Is there a gap in a chain of 3 species with biased exchange?

Each site of an infinite chain has the states |0⟩, |1⟩, |2⟩, and H = Σhᵢ, where hᵢ acts on 2 consecutive sites as P₁ + 2P₂, with orthogonal projectors on
P₁: 2|01⟩ − |10⟩
P₂: |12⟩ − 2|21⟩
Bound Δ, the infimum of the positive spectrum over all finite defects and domain walls between zero-energy states.

All bounds are rounded outwards (lower ones down, upper ones up). The percentage after “at least” comes from the printed bounds, and is rounded down.

The moves conserve the counts N(1) and N(2). Up to period 3, the repeating patterns on which no term acts are 0, 1, 2, 02, 002 and 022.

Upper bounds. H maps a finite defect in such patterns only to other shapes and positions of it, and any positive level among these is at least Δ (z is the Bloch phase per step, tried at ±1). A search of hundreds of defects for low levels gave these examples:
- …111 2 111… only hops, in steps of 1. On it 5H = 10 − 4z − 4z⁻¹. At z = 1 this is 2/5.
- …0202 1 0202… and …2020 1 2020… form a closed class, which travels in steps of 2. On it 5H = [[9,−4−2z⁻¹], [−4−2z,6]]. At z = 1 the lowest level is (15 − 3√17)/10 ≤ 0.2631.
- …000 1 000… only hops, in steps of 1. On it 5H = 5 − 2z − 2z⁻¹. At z = 1 this is 1/5.

On 3 sites, h₁+h₂ splits the strings on which it acts into connected classes:
001 010 100 (and 1 more with this spectrum): [[4,−2,0], [−2,5,−2], [0,−2,1]]/5, eigenvalues 0, 3/5, 7/5
012 021 102 (and 1 more with this spectrum): [[6,−4,−2], [−4,8,0], [−2,0,1]]/5, characteristic polynomial x(25x² − 75x + 42), eigenvalues 0, (15 − √57)/10, (15 + √57)/10
112 121 211 (and 1 more with this spectrum): [[2,−4,0], [−4,10,−4], [0,−4,8]]/5, eigenvalues 0, 6/5, 14/5

On 4 sites, h₁+h₂+h₃ has these lowest classes:
0001 0010 0100 1000 (and 1 more with this spectrum): [[4,−2,0,0], [−2,5,−2,0], [0,−2,5,−2], [0,0,−2,1]]/5, characteristic polynomial x(x − 1)(25x² − 50x + 17), eigenvalues 0, (5 − 2√2)/5, 1, (5 + 2√2)/5
0011 0101 0110 1001 1010 1100: [[4,−2,0,0,0,0], [−2,9,−2,−2,0,0], [0,−2,5,0,−2,0], [0,−2,0,5,−2,0], [0,0,−2,−2,6,−2], [0,0,0,0,−2,1]]/5, characteristic polynomial x(x − 1)(25x² − 50x + 17)(25x² − 75x + 42), eigenvalues 0, (5 − 2√2)/5, (15 − √57)/10, 1, (5 + 2√2)/5, …
0012 0021 0102 1002 (and 1 more with this spectrum): [[6,−4,−2,0], [−4,8,0,0], [−2,0,5,−2], [0,0,−2,1]]/5, characteristic polynomial x(25x³ − 100x² + 113x − 34), eigenvalues 0, 0.481, 1.24, 2.28

Lower bounds. Let εₘ be the least nonzero level of m consecutive terms with open ends. Terms more than 1 apart commute, so their products are ≥ 0, and ‖h‖ ≤ 2. Squaring the block and adding its translates, as Knabe did, then gives Δ ≥ (mεₘ − 2)/(m − 1), which no length below makes positive. Gosset and Mozgunov's weights j(m + 1 − j) on the terms give (ε₇ − 1/6) at m = 7. A semidefinite program also finds a γ for which H² − γH splits into positive m-term pieces and positive distant products, so Δ ≥ γ.
m | largest matrix | εₘ ≥ | in the class of | Gosset–Mozgunov | unknowns in the program | γ | seconds
2 | 3 | 3/5 | 001 | none | 2 | 0.199999 | 0.03
3 | 6 | 0.4343 | 0001 | none | – | not run | 0.01
4 | 10 | 0.3527 | 00001 | none | – | not run | 0.04
5 | 20 | 0.3071 | 000001 | 0.0233 | – | not run | 0.09
6 | 35 | 0.2792 | 0000001 | 0.0673 | – | not run | 0.2
7 | 70 | 0.2608 | 00000001 | 0.0941 | – | not run | 0.5

A short certificate, checked exactly, is M = {h₁,h₂} + ΣᵢΣ_P aᵢ(P) g(P) Pᵢ ≥ 0, where h = Σg(P) P:
projector | g | a₁, a₂ | g − Σa
P₁ | 1 | 2/5, 2/5 | 1/5
P₂ | 2 | 1, 4/5 | 1/5
The anticommutators have total weight 1 at distance 1, as in H², and farther terms commute and have products ≥ 0. So the translates of M add up to at most H² − (1/5)H, and Δ ≥ 1/5. On each class of connected states on which a term acts, M is
001 010 100 (and 1 more with this spectrum): [[8,−12,4], [−12,18,−6], [4,−6,2]]/25, eigenvalues 0 (×2), 28/25
012 021 102: [[32,−32,−8], [−32,32,8], [−8,8,2]]/25, eigenvalues 0 (×2), 66/25
112 121 211 (and 1 more with this spectrum): [[8,−24,16], [−24,74,−52], [16,−52,40]]/25, characteristic polynomial x(625x² − 3050x + 336), eigenvalues 0, (61 − √3385)/25, (61 + √3385)/25
120 201 210: [[10,8,−24], [8,8,−20], [−24,−20,58]]/25, characteristic polynomial x(625x² − 1900x + 84), eigenvalues 0, (38 − 4√85)/25, (38 + 4√85)/25

The certificate meets the last defect's level, so Δ = 1/5 exactly. The level ε₇ exceeds Δ by at least 30%.